Vibrational levels v = 0 to 6 of ²⁷Al³²S⁻

The ¹Σ⁺ state of ²⁷Al³²S⁻, not rotating, is modelled in cm⁻¹ on the whole line by

H = −2.258 d²/dx² + V, V = 35710y² − 200y³ + 1900y⁴ + 1600y⁵ + 1800y⁶, y = 1 − e⁻ˣ < 1.

Here x = 1.4(r − 2.109) for a bond length r in Å, and the reduced mass 14.633 u gives the kinetic coefficient K = 2.258. V was fitted to CCSD(T)/def2-TZVPPD energies from 1.88 to 2.45 Å (rms error 0.1 cm⁻¹ about its unrounded minimum) and made to keep a single well outside that range; the rounded numbers define H.

Enclose the eigenvalues E₀ < … < E₆. Could a single Morse curve have these 7 levels? All claims are about this model, not about experiment.

Bounds, including derived ones and any figure marked "at least", are rounded outwards (lower ones down, upper ones up). Unless stated otherwise, widths and differences come from the printed numbers.

A lower bound on E₆ from a trial function needs one on E₇ first. The Morse curve M = 36000y² − 13 lies under V, since V − M ≈ 13 − 290y² − 200y³ + 1900y⁴ + 1600y⁵ + 1800y⁶ is never negative for y ≤ 1 (Sturm's theorem). Its levels, 570.221(v + ½) − 2.258(v + ½)² − 13, are lower bounds by the min–max principle: E₀ ≥ 271.5, E₁ ≥ 837.2, E₂ ≥ 1398.4, E₃ ≥ 1955.1, E₄ ≥ 2507.2, E₅ ≥ 3054.9, E₆ ≥ 3598.0 and E₇ ≥ 4136.6.

As trial functions take φ_v = exp(−(125.59 − v)x − 126.1e⁻ˣ) L_v^(251.18 − 2v)(252.2e⁻ˣ), with L a Laguerre polynomial. They are the eigenfunctions of a Morse curve close to 35905(y − 7.93×10⁻⁵)², and their mean energies ε and variances σ² are rational. Kato's inequalities, ε − σ²/(β − ε) ≤ E_v ≤ ε + σ²/(ε − α) for E_(v−1) ≤ α < ε < β ≤ E_(v+1), pass each level's best bound so far to its neighbour. Going down, the first step is 3603.92209 − 8.0965/(4136.6 − 3603.92209) for E₆. Going up from E₀ ≤ 283.4838, the first step is 847.22314 + 1.445/563.73934 for E₁.

v | ε | σ² | lower | upper
0 | 283.48380 | 0.7598 | 283.4824 | 283.4838
1 | 847.22314 | 1.445 | 847.2205 | 847.2258
2 | 1406.80096 | 2.447 | 1406.7965 | 1406.8054
3 | 1962.23897 | 3.073 | 1962.2333 | 1962.2446
4 | 2513.55825 | 3.368 | 2513.5520 | 2513.5644
5 | 3060.77932 | 4.327 | 3060.7713 | 3060.7873
6 | 3603.92209 | 8.0965 | 3603.9068 | 3603.9370

Lehmann's method uses all functions at once: if (H − λ)(H − 4136.6) is negative on a j-dimensional space, at least j levels lie between λ and 4136.6, and as at most 7 lie below that, E_(7−j) > λ. Take exp(−(119.59 + k)x − 126.1e⁻ˣ) for k = 0, …, N − 1, which span φ₀ to φ₆ at N = 7. With Ritz values from above, the widths for some of the levels, in parts per million of the fundamental (563.7 cm⁻¹), are as follows. The first row is the table above, and the others are taken before rounding. Only the first row's time includes optimizing the exponents.

functions | E₀ | E₁ | E₃ | E₄ | E₅ | E₆ | time
one each | 2.5 | 9.4 | 20 | 22 | 28 | 54 | 700 ms
N = 7 | <0.001 | 0.0021 | 0.60 | 2.0 | 5.5 | 25 | 8 ms
N = 11 | <0.001 | <0.001 | <0.001 | <0.001 | 0.0016 | 2.2 | 10 ms
N = 15 | <0.001 | <0.001 | <0.001 | <0.001 | <0.001 | <0.001 | 20 ms

For v = 4, ε is provably below E_v (by 0.00027), so the mean alone would have been a false upper bound. The best of these enclosures for ²⁷Al³²S⁻, rounded outwards, are:

v | E_v | E_v − 2E_(v−1) + E_(v−2)
0 | [283.48311, 283.48312] | –
1 | [847.22196, 847.22197] | –
2 | [1406.80018, 1406.80019] | [−4.16065, −4.16061]
3 | [1962.23892, 1962.23893] | [−4.13950, −4.13946]
4 | [2513.55852, 2513.55853] | [−4.11916, −4.11912]
5 | [3060.77851, 3060.77852] | [−4.09963, −4.09959]
6 | [3603.91763, 3603.91764] | [−4.08089, −4.08085]

A Morse spectrum has equal second differences, so these levels are not one. Extrapolating it from the lowest three gives 15E₂ − 24E₁ + 10E₀ for v = 6. That lies in [3603.50652, 3603.50701], and is too low by at least 0.41 cm⁻¹.

Gaps and ratios use the printed bounds unless stated. Intermediate decimals and uncertified values are each rounded from full precision.